A four-state model of the dipole moment μ_z of H₂CTi⁺, bounded by hand

H₂CTi⁺ is planar (yz), with C–Ti in that order along the twofold axis z. It has C–H = 1.11 Å, C–Ti = 1.83 Å and ∠HCTi = 123°. Take the Coulomb Hamiltonian Ĥ of 5 electrons (24 more are frozen) in 10 orbitals: 8a₁² 3b₁² 1a₂¹ of Hartree–Fock (ROHF) in def2-TZVP, and the 7 virtual combinations closest to the MINAO space. A is the dipole moment μ_z, Σqz over all charges q, about the centre of nuclear charge (in D).

Keep only the ROHF determinant Φ and the normalized parts 3b₁² → 4b₁² of ĤΦ, 3b₁ → 4b₁ of AΦ and 8a₁ 3b₁ → 4b₁ 11a₁ of ĤΦ. In that order, rounding defines a finite model. With rows separated by semicolons, the energy above Φ's, in 0.01 Eh, is
H = [0, 14, 0, 17; 14, 39, −2, 16; 0, −2, 33, −2; 17, 16, −2, 76],
and A = 5.53 + 0.1B, with
B = [0, 0, 59, 0; 0, −11, 59, 0; 59, 59, −6, 48; 0, 0, 48, −66].
Enclose ⟨B⟩ in the lowest eigenvector ψ of H, whose eigenvalue is E₀. Bounds are rounded outwards.

The bounds on s² and 2sΔ, and the second proof's energy U, are rounded up before they are used. Widths and the percentage come from the printed numbers.

Without its first row and column, H has Gershgorin discs that start at 39 − 2 − 16 = 21, 33 − 2 − 2 = 29 and 76 − 16 − 2 = 58. By interlacing, its second eigenvalue is at least β = 21. The discs of B give −172 ≤ B ≤ 160. A trial vector with mean energy U and variance σ² is within an angle of ψ whose sine s obeys s² ≤ σ²/(σ² + (β − U)²). If B has mean b and variance Δ² in it, splitting ψ along and across it gives b − 2sΔ − s²(b + 172) ≤ ⟨B⟩ ≤ b + 2sΔ + s²(160 − b).

Φ itself has U = b = 0, σ² = 14² + 17² = 485 and Δ² = 59² = 3481. So s² ≤ 485/(485 + 21²) ≈ 0.524, 2sΔ ≤ 85.5, and ⟨B⟩ lies in [−176, 170].

First-order perturbation theory gives (1, −14/39, 0/33, −17/76), and 20 times that rounds to v = (20, −7, 0, −4). Then v·v = 465, Hv = (−166, −57, 22, −76) and Bv = (0, 77, 575, 264), so U = −2617/465 ≈ −5.6280, σ² = 37065/465 − U² ≈ 48.036, b = −1595/465 ≈ −3.430 and Δ² = 406250/465 − b² ≈ 861.9. So s² ≤ 48.036/(48.036 + 26.628²) ≈ 0.0635, 2sΔ ≤ 14.8, and ⟨B⟩ lies in [−29, 22].

Correcting each entry but the first by its residual over H_ii − U gives (20, −7 + 96.4/44.6, −22/38.6, −4 + 98.5/81.6), and 5 times that rounds to v = (100, −24, −3, −14). Then v·v = 10781, Hv = (−574, 246, −23, 258) and Bv = (−177, 87, 3830, 780), so U = −66847/10781 ≈ −6.20045, σ² = 457085/10781 − U² ≈ 3.9518, b = −42198/10781 ≈ −3.914 and Δ² = 15316198/10781 − b² ≈ 1405. So s² ≤ 3.9518/(3.9518 + 27.2²) ≈ 0.00532, 2sΔ ≤ 5.47, and ⟨B⟩ lies in [−11, 3].

A second proof needs no gap. If H + λB − L is positive, its mean in ψ gives λ⟨B⟩ ≥ L − E₀ ≥ L − U, with U = −6.2 from the last v. Each L is just under the lowest eigenvalue of H + λB, found numerically, at the best of 12 round λ of each sign. For λ = 0.05 and L = −6.504 that matrix is [6.504, 14, 2.95, 17; 14, 44.954, 0.95, 16; 2.95, 0.95, 39.204, 0.4; 17, 16, 0.4, 79.204]. Eliminating from the last row up, exactly but shown rounded, leaves [2.8552, 10.5658, 2.8641; 10.5658, 41.7218, 0.8692; 2.8641, 0.8692, 39.202], then [2.6459, 10.5023; 10.5023, 41.7026], and finally 2.6459 − 10.5023²/41.7026 ≈ 0.001. All pivots are positive, so ⟨B⟩ ≥ (−6.504 + 6.2)/0.05 = −6.08.

For λ = −0.05 and L = −6.15 that matrix is [6.15, 14, −2.95, 17; 14, 45.7, −4.95, 16; −2.95, −4.95, 39.45, −4.4; 17, 16, −4.4, 85.45]. Eliminating from the last row up, exactly but shown rounded, leaves [2.7679, 10.8169, −2.0746; 10.8169, 42.7041, −4.1261; −2.0746, −4.1261, 39.2234], then [2.6582, 10.5986; 10.5986, 42.27], and finally 2.6582 − 10.5986²/42.27 ≈ 0.0007. All pivots are positive, so ⟨B⟩ ≤ (−6.15 + 6.2)/(−0.05) = −1.

The second proof's interval is 2.8 times narrower than the first proof's best. Together they put ⟨B⟩ in [−6.08, −1], and this model's ⟨A⟩ in [4.922, 5.43] D. Diagonalization (uncertified) gives E₀ = −6.245, a second eigenvalue of 32.4 against β = 21, and ⟨B⟩ = −3.565, of whose size the width is 142%. With all ²A₂ states of these orbitals, ⟨A⟩ would be 4.95; the bounds cover neither the truncation nor the rounding.